The total spin of the ground state of a Heisenberg magnet on a graph of ten sites and eleven bonds

Site i has spin sᵢ and spin vector Sᵢ (ħ = 1). How large can the total spin of a ground state be, and how much does a larger spin cost?
  (a) H = 3S₁·S₂ + S₂·S₃ + S₂·S₄ + S₂·S₅ + 2S₃·S₆ + S₃·S₇ + S₄·S₇ + 2S₄·S₈ + S₅·S₇ + 2S₅·S₉ + 3S₇·S₁₀, with all spins 1/2
  (b) H = 2S₁·S₂ + S₂·S₃ + S₂·S₄ + S₂·S₅ + 2S₃·S₆ + S₃·S₇ + S₄·S₇ + 2S₄·S₈ + S₅·S₇ + 2S₅·S₉ + 2S₇·S₁₀, with all spins 1/2
  (c) H = 4S₁·S₂ + 4S₂·S₃ + 4S₂·S₄ + 4S₂·S₅ + S₃·S₆ + S₃·S₇ + S₄·S₇ + S₄·S₈ + S₅·S₇ + S₅·S₉ + 2S₇·S₁₀, with all spins 1/2

Bounds are rounded outwards (lower ones down, upper ones up). Percentages come from the rounded numbers as printed.

(a) First take 5a + b, where a = (1,2)(3,6)(4,8)(5,9)(7,10), b = (1,2)(3,6)(4,7)(5,9)(8,10) are products of singlets (↑↓ − ↓↑)/√2. Between two of them, Sᵢ·Sⱼ is −3/4 or 3/4 times the overlap if their bonds link i to j in an odd or even number of steps, and otherwise 0. So
  ⟨a|H|a⟩ = (3/4)(−3 − 2 − 2 − 2 − 3) = −9
  ⟨a|b⟩ = 1/2, ⟨a|H|b⟩ = (3/8)(−3 − 2 − 1 − 2 − 2 − 3) = −39/8
  ⟨b|H|b⟩ = (3/4)(−3 − 2 − 1 − 2) = −6
and ⟨H⟩ = [25·(−9) + 10·(−39/8) − 6]/[25 + 10·(1/2) + 1] = −1119/124 ≤ −9.0241.

If the spins of two groups of sites add up to p ≥ q, the scalar product of their spin vectors is at least −q(p + 1). Two groups of sites whose spins add up to p and q have, at total spin S, a scalar product of at least [S(S+1) − p(p+1) − q(q+1)]/2. When a block's field μ equals one of its allowed values of S, S(S+1)/2 − μS is least there. A multiplet of spin 1 or more has a member with Σᵢ Sᵢᶻ ≥ 1. On it, write H as the sum of the left sides in
  2[S₁·S₂ − (S₁ + S₂)ᶻ] ≥ 2[(2 − 2·(3/4))/2 − 1] = −3/2
  2[S₃·S₆ − (S₃ + S₆)ᶻ] ≥ −3/2
  2[S₄·S₈ − (S₄ + S₈)ᶻ] ≥ −3/2
  2[S₅·S₉ − (S₅ + S₉)ᶻ] ≥ −3/2
  2[S₇·S₁₀ − (S₇ + S₁₀)ᶻ] ≥ −3/2
  S₂·(S₁ + S₃ + S₄ + S₅) ≥ −(1/2)·3 = −3/2
  S₇·(S₃ + S₄ + S₅ + S₁₀) ≥ −3/2
  2Σᵢ Sᵢᶻ ≥ 2
The shared terms add up: 2 + 1 = 3 for S₁·S₂, S₇·S₁₀; −2 + 2 = 0 for S₁ᶻ, S₂ᶻ, S₃ᶻ, S₆ᶻ, S₄ᶻ, S₈ᶻ, S₅ᶻ, S₉ᶻ, S₇ᶻ, S₁₀ᶻ. So its energy is at least −17/2 = −8.5.

Every ground state therefore has spin 0, and reaching spin 1 costs at least −17/2 + 1119/124 = 65/124 ≥ 0.5241. Numerically (uncertified) the two energies are −9.252 and −7.636, so that is 32% of the true cost.

(b) First take a + 5b, where a = (1,2)(3,6)(4,7)(5,9)(8,10), b = (1,2)(3,6)(4,8)(5,9)(7,10). So
  ⟨a|H|a⟩ = (3/4)(−2 − 2 − 1 − 2) = −21/4
  ⟨a|b⟩ = 1/2, ⟨a|H|b⟩ = (3/8)(−2 − 2 − 1 − 2 − 2 − 2) = −33/8
  ⟨b|H|b⟩ = (3/4)(−2 − 2 − 2 − 2 − 2) = −15/2
and ⟨H⟩ = [−21/4 + 10·(−33/8) + 25·(−15/2)]/[1 + 10·(1/2) + 25] = −234/31 ≤ −7.5483.

A multiplet of spin 1 or more has a member with Σᵢ Sᵢᶻ ≥ 1. On it, write H as the sum of the left sides in
  (3/2)[S₁·S₂ − (S₁ + S₂)ᶻ] ≥ (3/2)[(2 − 2·(3/4))/2 − 1] = −9/8
  (3/2)[S₃·S₆ − (S₃ + S₆)ᶻ] ≥ −9/8
  (3/2)[S₄·S₈ − (S₄ + S₈)ᶻ] ≥ −9/8
  (3/2)[S₅·S₉ − (S₅ + S₉)ᶻ] ≥ −9/8
  (3/2)[S₇·S₁₀ − (S₇ + S₁₀)ᶻ] ≥ −9/8
  (1/2)S₂·(S₁ + S₃ + S₄ + S₅) ≥ −(1/2)·(1/2)·3 = −3/4
  (1/2)S₃·(S₂ + S₆ + S₇) ≥ −(1/2)·(1/2)·(5/2) = −5/8
  (1/2)S₄·(S₂ + S₇ + S₈) ≥ −5/8
  (1/2)S₅·(S₂ + S₇ + S₉) ≥ −5/8
  (1/2)S₇·(S₃ + S₄ + S₅ + S₁₀) ≥ −3/4
  (3/2)Σᵢ Sᵢᶻ ≥ 3/2
Here 3/2 + 1/2 = 2 for S₁·S₂, S₃·S₆, S₄·S₈, S₅·S₉, S₇·S₁₀; −3/2 + 3/2 = 0 for S₁ᶻ, S₂ᶻ, S₃ᶻ, S₆ᶻ, S₄ᶻ, S₈ᶻ, S₅ᶻ, S₉ᶻ, S₇ᶻ, S₁₀ᶻ; 1/2 + 1/2 = 1 for S₂·S₃, S₂·S₄, S₂·S₅, S₃·S₇, S₄·S₇, S₅·S₇. So its energy is at least −15/2 = −7.5.

Every ground state therefore has spin 0, and reaching spin 1 costs at least −15/2 + 234/31 = 3/62 ≥ 0.0483. Numerically the two energies are −7.824 and −6.554, so that is 3.8% of the true cost.

(c) First take −a + b + c + d, where a = (1,2)(3,6)(4,8)(5,9)(7,10), b = (1,6)(2,3)(4,8)(5,9)(7,10), c = (1,8)(2,4)(3,6)(5,9)(7,10), d = (1,9)(2,5)(3,6)(4,8)(7,10). So
  ⟨a|H|a⟩ = (3/4)(−4 − 1 − 1 − 1 − 2) = −27/4
  ⟨a|b⟩ = −1/2, ⟨a|H|b⟩ = (−3/8)(−4 − 4 − 1 − 1 − 1 − 2) = 39/8
  ⟨a|c⟩ = −1/2, ⟨a|H|c⟩ = (−3/8)(−4 − 4 − 1 − 1 − 1 − 2) = 39/8
  ⟨a|d⟩ = −1/2, ⟨a|H|d⟩ = (−3/8)(−4 − 4 − 1 − 1 − 1 − 2) = 39/8
  ⟨b|H|b⟩ = (3/4)(−4 − 1 − 1 − 2) = −6
  ⟨b|c⟩ = 1/4, ⟨b|H|c⟩ = (3/16)(−4 − 4 − 4 − 1 − 1 − 1 − 2) = −51/16
  ⟨b|d⟩ = 1/4, ⟨b|H|d⟩ = (3/16)(−4 − 4 − 4 − 1 − 1 − 1 − 2) = −51/16
  ⟨c|H|c⟩ = (3/4)(−4 − 1 − 1 − 2) = −6
  ⟨c|d⟩ = 1/4, ⟨c|H|d⟩ = (3/16)(−4 − 4 − 4 − 1 − 1 − 1 − 2) = −51/16
  ⟨d|H|d⟩ = (3/4)(−4 − 1 − 1 − 2) = −6
and ⟨H⟩ = [−27/4 − 2·(39/8) − 2·(39/8) − 2·(39/8) − 6 + 2·(−51/16) + 2·(−51/16) − 6 + 2·(−51/16) − 6]/[1 − 2·(−1/2) − 2·(−1/2) − 2·(−1/2) + 1 + 2·(1/4) + 2·(1/4) + 1 + 2·(1/4) + 1] = −585/68 ≤ −8.6029.

A multiplet of spin 3 or more has a member with Σᵢ Sᵢᶻ ≥ 3. On it, write H as the sum of the left sides in
  S₁·S₂ − (S₁ + S₂)ᶻ ≥ (2 − 2·(3/4))/2 − 1 = −3/4
  S₃·S₆ − (S₃ + S₆)ᶻ ≥ −3/4
  S₄·S₈ − (S₄ + S₈)ᶻ ≥ −3/4
  S₅·S₉ − (S₅ + S₉)ᶻ ≥ −3/4
  S₇·S₁₀ − (S₇ + S₁₀)ᶻ ≥ −3/4
  S₂·(S₃ + S₄ + S₅) ≥ −(1/2)·(5/2) = −5/4
  3S₂·(S₁ + S₃ + S₄ + S₅) ≥ −3·(1/2)·3 = −9/2
  S₇·(S₃ + S₄ + S₅ + S₁₀) ≥ −(1/2)·3 = −3/2
  Σᵢ Sᵢᶻ ≥ 3
Here 1 + 3 = 4 for S₁·S₂, S₂·S₃, S₂·S₄, S₂·S₅; −1 + 1 = 0 for S₁ᶻ, S₂ᶻ, S₃ᶻ, S₆ᶻ, S₄ᶻ, S₈ᶻ, S₅ᶻ, S₉ᶻ, S₇ᶻ, S₁₀ᶻ; 1 + 1 = 2 for S₇·S₁₀. So its energy is at least −8.

Every ground state therefore has spin at most 2, and reaching spin 3 costs at least −8 + 585/68 = 41/68 ≥ 0.6029. Numerically the two energies are −9.279 and −7.323, so that is 31% of the true cost.